Quenched free energy of a disordered mixture of dimers and trimers on a chain

Rods of two and three sites cover part of an infinite chain without overlapping. A step adds a site, with weight u if a dimer starts there, v if a trimer does, or w if it is empty. Steps are independently of type A with u = 2 or B with u = 6, with probabilities 2/3 and 1/3, and v = 1 and w = 1 throughout. Bound γ = lim ⟨ln Z⟩/N = −βf per step.

Bounds are rounded outwards (lower ones down, upper ones up), and the gaps between them come from the printed numbers.

The state is how many further sites are already covered, 0, 1 or 2. From the old state (row) to the new (column), the transfer matrices are A = [1 2 1; 1 0 0; 0 1 0] and B = [1 6 1; 1 0 0; 0 1 0].

By Jensen, averaging Z itself bounds γ from above: (2/3)A + (1/3)B = [3 10 3; 3 0 0; 0 3 0]/3 has the characteristic polynomial 3λ³ − 3λ² − 10λ − 3 and top eigenvalue 2.4960, so γ ≤ 0.9147. Multiplying each type's matrix by some c > 0 only adds ⟨ln c⟩ to γ, but can improve this annealed bound (Morita). Annealing shifts the types' frequencies to 0.581 and 0.419, and c = (3, 2) counters that. It gives [8 24 8; 8 0 0; 0 8 0]/3, with eigenvalue (8 + 8√2)/3 ≈ 6.4379, and subtracting (2/3) ln 3 + (1/3) ln 2 leaves γ ≤ 0.8988. Such weights on runs of 2, 3 and 4 steps give 0.89830, 0.898155 and 0.8981240. From below, ln Z is convex in the entries' logarithms, so each entry may be replaced by its geometric mean: [1 2.8845 1; 1 0 0; 0 1 0] has eigenvalue 2.3851, and γ ≥ 0.8692.

End the product of matrices with the column e = (3, 1, 1), which doesn't change γ. A step M after the k steps W multiplies Z by a weighted mean of the ratios of WMe's components to We's, whatever came earlier. So the mean logarithms of the least and greatest ratio bound γ.
k = 0: Ae = (6, 3, 1): 1 to 3; Be = (10, 3, 1): 1 to 10/3. So ln 1 ≤ γ ≤ (2/3) ln 3 + (1/3) ln(10/3), or 0.000 ≤ γ ≤ 1.134.
k = 1: AAe = (13, 6, 3): 2 to 3; ABe = (17, 10, 3): 17/6 to 10/3; BAe = (25, 6, 3): 2 to 3; BBe = (29, 10, 3): 29/10 to 10/3. So (2/3) ln 2 + (2/9) ln(17/6) + (1/9) ln(29/10) ≤ γ ≤ (2/3) ln 3 + (1/3) ln(10/3), or 0.811 ≤ γ ≤ 1.134.
k = 2: AAAe = (28, 13, 6): 2 to 13/6; AABe = (40, 17, 10): 17/6 to 10/3; ABAe = (40, 25, 6): 2 to 5/2; ABBe = (52, 29, 10): 29/10 to 10/3; BAAe = (52, 13, 6): 2 to 13/6; BABe = (80, 17, 10): 17/6 to 10/3; BBAe = (64, 25, 6): 2 to 5/2; BBBe = (92, 29, 10): 29/10 to 10/3. So 0.811 ≤ γ ≤ 0.949.
k = 3: AAAAe = (60, 28, 13): 15/7 to 13/6; AAABe = (84, 40, 17): 17/6 to 40/13; AABAe = (96, 40, 25): 40/17 to 5/2; AABBe = (120, 52, 29): 29/10 to 52/17; ABAAe = (84, 52, 13): 52/25 to 13/6; ABABe = (124, 80, 17): 17/6 to 16/5; ABBAe = (120, 64, 25): 64/29 to 5/2; ABBBe = (160, 92, 29): 29/10 to 92/29; BAAAe = (112, 28, 13): 28/13 to 13/6; BAABe = (152, 40, 17): 17/6 to 40/13; BABAe = (196, 40, 25): 40/17 to 5/2; BABBe = (236, 52, 29): 29/10 to 52/17; BBAAe = (136, 52, 13): 52/25 to 13/6; BBABe = (192, 80, 17): 17/6 to 16/5; BBBAe = (220, 64, 25): 64/29 to 5/2; BBBBe = (276, 92, 29): 29/10 to 92/29. So 0.869 ≤ γ ≤ 0.926.

Gaps are relative to the plain annealed bound's excess over the last row's midpoint, 0.0166.
k | sequences | γ ≥ | γ ≤ | gap | time
3 | 16 | 0.869 | 0.926 | 343% | <0.01 s
4 | 32 | 0.886 | 0.910 | 145% | <0.01 s
5 | 64 | 0.8932 | 0.9024 | 55% | <0.01 s
6 | 128 | 0.8965 | 0.9000 | 21% | <0.01 s
7 | 256 | 0.8973 | 0.8988 | 9.0% | <0.01 s
8 | 512 | 0.89787 | 0.89840 | 3.2% | <0.01 s
10 | 2,048 | 0.898080 | 0.898160 | 0.48% | 0.01 s
12 | 8,192 | 0.898111 | 0.898124 | 0.078% | 0.05 s
14 | 32,768 | 0.8981163 | 0.8981182 | 0.011% | 0.2 s
16 | 131,072 | 0.89811703 | 0.89811732 | 0.0017% | 0.8 s

The periodic chain ABA = [10 7 3; 7 3 1; 1 2 1] grows at 0.8971 per step, below γ. Long pure stretches, with eigenvalues 2.1479 and 3.0644, give 0.8829, below γ.